The best order of 9 unequal ions in a quartic well

9 classical particles move on the x axis: 4 of kind A (charge q = 3, trap energy 0.75x⁴), 3 of kind B (charge q = 4, trap energy x⁴) and 2 of kind C (charge q = 9, trap energy 2.25x⁴). A pair at distance r adds qq′/r. Find the order in the ground state, and enclose its energy E₀.

Bounds, including the cost of other orders, are rounded outwards (lower ones down, upper ones up), and the closest rival's energy down and its slack up. Percentages come from the printed bounds.

In a fixed order each pair energy is convex in x′ − x, so it lies above its tangent at trial positions, a constant force qq′/r². The particles then decouple. With G the net force on one from the others, minimizing qx⁴/4 − Gx gives E ≥ E_trial − Σ [qx⁴/4 − Gx + ¾(G⁴/q)^(1/3)] for that whole order. Take AACABBBCA at −2.688, −2.167, −1.442, −0.703, −0.149, 0.455, 1.056, 1.847, 2.638. For each later particle, a row gives the distance, the pair energy and the force on that particle.
A₁ | 0.521, 17.27447, 33.1563765 | 1.246, 21.66934, 17.3911251 | 1.985, 4.53401, 2.2841335 | 2.539, 4.72627, 1.8614692 | 3.143, 3.81801, 1.2147656 | 3.744, 3.20513, 0.8560706 | 4.535, 5.95369, 1.3128321 | 5.326, 1.68982, 0.3172782
A₂ | 0.725, 37.24138, 51.3674197 | 1.464, 6.14754, 4.19914 | 2.018, 5.94648, 2.9467203 | 2.622, 4.57666, 1.745484 | 3.223, 3.72324, 1.1552092 | 4.014, 6.72646, 1.6757492 | 4.805, 1.87305, 0.3898125
C₃ | 0.739, 36.53586, 49.4395931 | 1.293, 27.84223, 21.5330451 | 1.897, 18.97733, 10.0038654 | 2.498, 14.41153, 5.7692271 | 3.289, 24.62755, 7.4878523 | 4.08, 6.61765, 1.6219723
A₄ | 0.554, 21.66065, 39.0986459 | 1.158, 10.36269, 8.9487861 | 1.759, 6.82206, 3.8783729 | 2.55, 10.58824, 4.1522491 | 3.341, 2.6938, 0.8062868
B₅ | 0.604, 26.49007, 43.8577255 | 1.205, 13.27801, 11.019094 | 1.996, 18.03607, 9.0361083 | 2.787, 4.30571, 1.5449247
B₆ | 0.601, 26.6223, 44.2966658 | 1.392, 25.86207, 18.5790725 | 2.183, 5.49702, 2.5181046
B₇ | 0.791, 45.51201, 57.5373073 | 1.582, 7.58534, 4.7947756
C₈ | 0.791, 34.13401, 43.1529805
particle | G | qx³ | slack
A₁ | −58.3940508 | −58.265174 | 0.00013
A₂ | −30.3231584 | −30.5279744 | 0.00050
C₃ | −27.0970105 | −26.985986 | 0.00011
A₄ | −0.9614742 | −1.0422868 | 0.00075
B₅ | −0.017972 | −0.0132318 | 3.9×10⁻⁵
B₆ | 0.3767837 | 0.3767855 | 6.5×10⁻¹³
B₇ | 4.6425567 | 4.7103345 | 0.00017
C₈ | 56.6281903 | 56.7078518 | 3.4×10⁻⁵
A₉ | 55.1461352 | 55.0738742 | 4.2×10⁻⁵
The rows' pair energies sum to 62.87074 + 66.23481 + 129.01215 + 52.12744 + 62.10986 + 57.98139 + 53.09735 + 34.13401, and the trap adds 129.39731. The minimum for AACABBBCA is therefore in [646.9632, 646.9651].

trial for AACABBBCA | lower | upper | gap/E₀
equal spacing 0.7 from −2.9, matched to the equilibrium | 495 | 659 | 25%
equilibrium rounded to 0.1 | 582 | 649 | 10%
equilibrium rounded to 0.01 | 646.09 | 646.98 | 0.14%
equilibrium rounded to 0.001 | 646.9632 | 646.9651 | 0.00029%

The closest rival, AACBBBCAA, taken at −2.683, −2.159, −1.43, −0.619, 0, 0.619, 1.43, 2.159, 2.683, has the unbalanced forces 0.089, 0.012, −0.188, 0.132, 0, −0.132, 0.188, −0.012, −0.089, so it can't go below its energy less its slack, 646.9969 − 0.0047 = 646.9922. Certifying all 636 orders (up to reflection) at their equilibria, in interval arithmetic, took 1.5 s. The table has the lowest 14 and the highest two.
rank | order | spacings | E, at least
1 | AACABBBCA | 0.52, 0.72, 0.74, 0.55, 0.60, 0.60, 0.79, 0.79 | 646.96491
2 | AACBBBCAA | 0.52, 0.73, 0.81, 0.62, 0.62, 0.81, 0.73, 0.52 | 646.9967
3 | AACBABBCA | 0.52, 0.72, 0.80, 0.55, 0.55, 0.60, 0.79, 0.79 | 647.079
4 | AACBBBACA | 0.52, 0.73, 0.80, 0.61, 0.60, 0.54, 0.73, 0.79 | 647.079
5 | AACBBACBA | 0.52, 0.73, 0.81, 0.62, 0.56, 0.75, 0.79, 0.58 | 647.125
6 | AACBBABCA | 0.52, 0.73, 0.80, 0.61, 0.55, 0.54, 0.79, 0.79 | 647.136
7 | AACABBCBA | 0.52, 0.73, 0.75, 0.56, 0.62, 0.82, 0.79, 0.58 | 647.161
8 | ABCABBACA | 0.58, 0.78, 0.75, 0.56, 0.60, 0.54, 0.73, 0.79 | 647.218
9 | AACBABCBA | 0.52, 0.73, 0.81, 0.56, 0.56, 0.81, 0.79, 0.58 | 647.239
10 | ACABBBACA | 0.79, 0.72, 0.54, 0.59, 0.59, 0.54, 0.72, 0.79 | 647.256
11 | ABCABACBA | 0.58, 0.79, 0.75, 0.56, 0.56, 0.75, 0.79, 0.58 | 647.258
12 | ABCAABBCA | 0.58, 0.78, 0.74, 0.50, 0.54, 0.60, 0.79, 0.79 | 647.262
13 | ABCABABCA | 0.58, 0.78, 0.74, 0.55, 0.54, 0.54, 0.79, 0.79 | 647.280
14 | ACABABBCA | 0.79, 0.72, 0.54, 0.54, 0.54, 0.59, 0.79, 0.79 | 647.311
635 | CAAABBABC | 0.71, 0.46, 0.46, 0.52, 0.58, 0.52, 0.52, 0.77 | 655.81
636 | CBAABAABC | 0.77, 0.51, 0.47, 0.52, 0.52, 0.47, 0.51, 0.77 | 655.83
The first equilibrium's energy is at most 646.96492. So 646.96491 ≤ E₀ ≤ 646.96492, and the ground state is AACABBBCA. Any inequivalent order costs at least 0.031 more, about 0.0048% of E₀.